Testing whether energies add for a particle on the 3-sphere

(a) A particle on the unit 3-sphere has H = −∇² + V with V = 2 cos θ − cos²θ − 6 cos³θ (ħ²/2m = 1), where θ is the angle from a pole. E₀ is its lowest energy. The ground state has no node, so work among functions of θ alone. Here ∇²ψ = ψ″ + 2ψ′ cot θ, with weight sin²θ. With c = cos θ ∈ [−1, 1], V = −6c³ − c² + 2c. Let e₁ and e₂ be the corresponding energies with V replaced by V₁ = −6c³ and by V₂ = 2c − c². Prove or refute the claim E₀ ≥ e₁ + e₂.
(b) As in (a), with V = 6 cos θ − cos²θ − 6 cos³θ (which becomes −6c³ − c² + 6c) and V₂ = 6c − c².
(c) As in (a), with V = 16 cos θ − cos²θ − 6 cos³θ (which becomes −6c³ − c² + 16c) and V₂ = 16c − c².

Bounds are rounded outwards (lower ones down, upper ones up). Percentages and bounds on e₁ + e₂ come from the rounded numbers as printed.

(a) Adding the two Hamiltonians counts the kinetic energy twice, so the claim is not automatic. For real W(θ), integrating ‖ψ′ + Wψ‖² by parts gives H = A†A + U, with A = d/dθ + W and U = V + div W − W², where div W = W′ + 2W cot θ. As A†A ≥ 0, H ≥ inf U, and a number lies under U if the difference can be written with no negative term.

For V₁. Take ψ = 1 + c, so that ψ′ = −sin θ. Averaging over the normalized measure, ⟨cⁿ⁺²⟩/⟨cⁿ⟩ = (n + 1)/(n + 4) and odd moments vanish, so ⟨c²⟩ = 1/4 and ⟨c⁴⟩ = 1/8. Then
  norm = ⟨c² + 2c + 1⟩ = 1/4 + 1 = 5/4
  kinetic = ⟨−c² + 1⟩ = −1/4 + 1 = 3/4
  potential = ⟨−6c⁵ − 12c⁴ − 6c³⟩ = −3/2
and e₁ ≤ (3/4 − 3/2)/(5/4) = −3/5 = −0.6.

For V₂. Take ψ = 1 − c/2, so that ψ′ = (1/2) sin θ. Averaging over the normalized measure, ⟨cⁿ⁺²⟩/⟨cⁿ⟩ = (n + 1)/(n + 4) and odd moments vanish, so ⟨c²⟩ = 1/4 and ⟨c⁴⟩ = 1/8. Then
  norm = ⟨c²/4 − c + 1⟩ = 1/16 + 1 = 17/16
  kinetic = ⟨−c²/4 + 1/4⟩ = −1/16 + 1/4 = 3/16
  potential = ⟨−c⁴/4 + 3c³/2 − 3c² + 2c⟩ = −1/32 − 3/4 = −25/32
and e₂ ≤ (3/16 − 25/32)/(17/16) = −19/34 < −0.55.

For V. With W = (bc² + ac) sin θ, U = b²c⁶ + 2abc⁵ + (a² − b²)c⁴ + (−2ab + 5b − 6)c³ + (−a² + 4a − 1)c² + (2 − 2b)c − a, and inf U is largest near a = 0.656 and b = 0.954. For W = (c² + c/2) sin θ,
  div W = 5c³ + 2c² − 2c − 1/2 and W² = −c⁶ − c⁵ + 3c⁴/4 + c³ + c²/4
  U = c⁶ + c⁵ − 3c⁴/4 − 2c³ + 3c²/4 − 1/2
  U + 4/5 = c⁶ + c⁵ − 3c⁴/4 − 2c³ + 3c²/4 + 3/10 = (c − 4/5)²[c²(c + 13/10)² + (27/25)(c + 16/45)² + 521/7500] + (1051/6250 − 506c/3125) ≥ 0
so E₀ ≥ −4/5 = −0.8.

So e₁ + e₂ ≤ −1.15 < −0.80 ≤ E₀, and the claim is true here. Numerically (uncertified) e₁ ≈ −0.782, e₂ ≈ −0.615 and E₀ ≈ −0.420, so the sum is off by 21% of the zero-point energy (4.58).

(b) For V₁. Take ψ = 1 + c, so that ψ′ = −sin θ. Averaging over the normalized measure, ⟨cⁿ⁺²⟩/⟨cⁿ⟩ = (n + 1)/(n + 4) and odd moments vanish, so ⟨c²⟩ = 1/4 and ⟨c⁴⟩ = 1/8. Then
  norm = ⟨c² + 2c + 1⟩ = 1/4 + 1 = 5/4
  kinetic = ⟨−c² + 1⟩ = −1/4 + 1 = 3/4
  potential = ⟨−6c⁵ − 12c⁴ − 6c³⟩ = −3/2
and e₁ ≤ (3/4 − 3/2)/(5/4) = −3/5 = −0.6.

For V₂. Take ψ = 1 − c, so that ψ′ = sin θ. Averaging over the normalized measure, ⟨cⁿ⁺²⟩/⟨cⁿ⟩ = (n + 1)/(n + 4) and odd moments vanish, so ⟨c²⟩ = 1/4 and ⟨c⁴⟩ = 1/8. Then
  norm = ⟨c² − 2c + 1⟩ = 1/4 + 1 = 5/4
  kinetic = ⟨−c² + 1⟩ = −1/4 + 1 = 3/4
  potential = ⟨−c⁴ + 8c³ − 13c² + 6c⟩ = −1/8 − 13/4 = −27/8
and e₂ ≤ (3/4 − 27/8)/(5/4) = −21/10 = −2.1.

For V. With W = a sin θ, U = −6c³ + (a² − 1)c² + (3a + 6)c − a², and inf U is largest near a = −0.366. For W = −(1/3) sin θ,
  div W = −c and W² = 1/9 − c²/9
  U = −6c³ − 8c²/9 + 5c − 1/9
  U + 13/6 = −6c³ − 8c²/9 + 5c + 37/18 = (c + 7/12)²(3431/568 − 6c) + (361/5112)(c − 3/76)² ≥ 0
so E₀ ≥ −13/6 > −2.17.

So e₁ + e₂ ≤ −2.70 < −2.17 ≤ E₀, and the claim is true here. Numerically (uncertified) e₁ ≈ −0.782, e₂ ≈ −2.573 and E₀ ≈ −0.966, so the sum is off by 140% of the zero-point energy (1.71).

(c) For V₁. Take ψ = 1 + c, so that ψ′ = −sin θ. Averaging over the normalized measure, ⟨cⁿ⁺²⟩/⟨cⁿ⟩ = (n + 1)/(n + 4) and odd moments vanish, so ⟨c²⟩ = 1/4 and ⟨c⁴⟩ = 1/8. Then
  norm = ⟨c² + 2c + 1⟩ = 1/4 + 1 = 5/4
  kinetic = ⟨−c² + 1⟩ = −1/4 + 1 = 3/4
  potential = ⟨−6c⁵ − 12c⁴ − 6c³⟩ = −3/2
and e₁ ≤ (3/4 − 3/2)/(5/4) = −3/5 = −0.6.

For V₂. Take ψ = 1 − 5c + 5c², so that ψ′ = (5 − 10c) sin θ. Averaging over the normalized measure, ⟨cⁿ⁺²⟩/⟨cⁿ⟩ = (n + 1)/(n + 4) and odd moments vanish, so ⟨c²⟩ = 1/4, ⟨c⁴⟩ = 1/8 and ⟨c⁶⟩ = 5/64. Then
  norm = ⟨25c⁴ − 50c³ + 35c² − 10c + 1⟩ = 25/8 + 35/4 + 1 = 103/8
  kinetic = ⟨−100c⁴ + 100c³ + 75c² − 100c + 25⟩ = −25/2 + 75/4 + 25 = 125/4
  potential = ⟨−25c⁶ + 450c⁵ − 835c⁴ + 570c³ − 161c² + 16c⟩ = −125/64 − 835/8 − 161/4 = −9381/64
and e₂ ≤ (125/4 − 9381/64)/(103/8) = −7381/824 < −8.95.

For V. With W = a sin θ, U = −6c³ + (a² − 1)c² + (3a + 16)c − a², and inf U is largest near a = −1.77. For W = −2 sin θ,
  div W = −6c and W² = 4 − 4c²
  U = −6c³ + 3c² + 10c − 4
  U + 61/8 = −6c³ + 3c² + 10c + 29/8 = (c + 3/5)²(43/5 − 6c) + (8/5)(c + 23/40)² ≥ 0
so E₀ ≥ −61/8 > −7.63.

So e₁ + e₂ ≤ −9.55 < −7.63 ≤ E₀, and the claim is true here. Numerically (uncertified) e₁ ≈ −0.782, e₂ ≈ −9.428 and E₀ ≈ −6.739, so the sum is off by 81% of the zero-point energy (4.26).